A Delsarte–Yudin test of a regular simplex with 19 vertices with all antipodes as a ground state of 1/r² on S¹⁷

N = 38 classical particles lie on the unit sphere in ℝ¹⁸, and r is the chord between two. The energy E sums 1/r² over all 703 pairs, and E₀ is its minimum. The candidate is the vectors in ℝ¹⁹ with 1 entry 18 and 18 entries −1, normalized, in the hyperplane of zero sum, together with their negatives.

Bounds are rounded outwards (lower ones down, upper ones up). Unlike other decimals, differences from a bound (also as percentages) use its printed value, and shares of the slack are rounded so that they add up.

Each has squared length 342. Moving j of the positive entries, in C(1, j) C(18, j) ways, lowers the dot product by 361j, so the inner product of the unit vectors is 1 − (19/18)j. The negatives repeat each count with the opposite sign.

With t = x·y = 1 − r²/2, a pair has f(t) = 1/(2 − 2t). The zonal polynomials of S¹⁷ are P₁ = t, P₂ = (18t² − 1)/17, P₃ = (20t³ − 3t)/17, P₄ = (440t⁴ − 120t² + 3)/323, … Decimals are calculated from unrounded values, and then rounded.
t | partners n | f | P₂ | P₃ | P₄
−1 | 1 | 1/4 | 1 | −1 | 1
−1/18 | 18 | 9/19 | −1/18 | 7/729 | 107/13122
1/18 | 18 | 9/17 | −1/18 | −7/729 | 107/13122
So E/N = ½ Σ n f = 23651/2584. The candidate's structure factors S_k = 1 + Σ n P_k are S₁ = 0, S₂ = 0, S₃ = 0, S₄ = 1672/729, so it's a 3-design. Any configuration's S_k are sums of squares, and for h = Σ c_k P_k,
2E/N = 38c₀ − h(1) + Σ n (f − h) + Σ_(k≥1) c_k S_k.
A bound needs h ≤ f and c₁, c₂, … ≥ 0.

Interpolating f at its own −1, −1/18, −1/18, 1/18, 1/18 gives Newton coefficients 1/4, 9/38, 81/361, 1458/6137, 26244/104329, and h = 65047/122740 + (17658/30685) P₁ + (36351/67507) P₂ + (13122/30685) P₃ + (6561/35530) P₄. It proves E₀/N ≥ 8.9410, and misses the candidate by (c₄S₄)/2 ≈ 0.212.

In an ideal 3-design, the 37 partners would have Σt = −1, Σt² = 10/9, Σt³ = −1. Gauss quadrature puts them at the roots of 171t² + 153t − 1, that is at −0.9012, 0.0065, with weights 1.37, 35.63. Let h touch f nearby. The divided differences of f at −6/7, −6/7, 0, 0 are
order 0: 7/26, 7/26, 1/2, 1/2
order 1: 49/338, 7/26, 1/2
order 2: 49/338, 7/26
order 3: 49/338
Newton's products expand as
t + 6/7 = 6/7 + P₁
(t + 6/7)² = 697/882 + (12/7) P₁ + (17/18) P₂
(t + 6/7)²t = 2/21 + (867/980) P₁ + (34/21) P₂ + (17/20) P₃
So h = 3175/6084 + (3527/6760) P₁ + (2261/6084) P₂ + (833/6760) P₃. The slack f − h = (49/338)(t + 6/7)²t²/(1 − t) is nonnegative on [−1, 1). Hence E₀/N ≥ (38c₀ − h(1))/2 = (38 × 3175/6084 − 20/13)/2, and
9.14612 ≤ E₀/N ≤ 9.15287.

These bounds differ by 0.00675, which is 0.95% of the 0.714 saved over random positions. Of the slack, 11.0% comes from t = −1, 36.3% from t = −1/18 and 52.7% from t = 1/18. The best of 100 numerical descents has the candidate's energy, to 0.01% of the gap, so its optimality is left open here.

Lower degrees give 9.00 (degree 1, contacts at −0.027) and 9.138 (degree 2, contacts at −1, 0.003).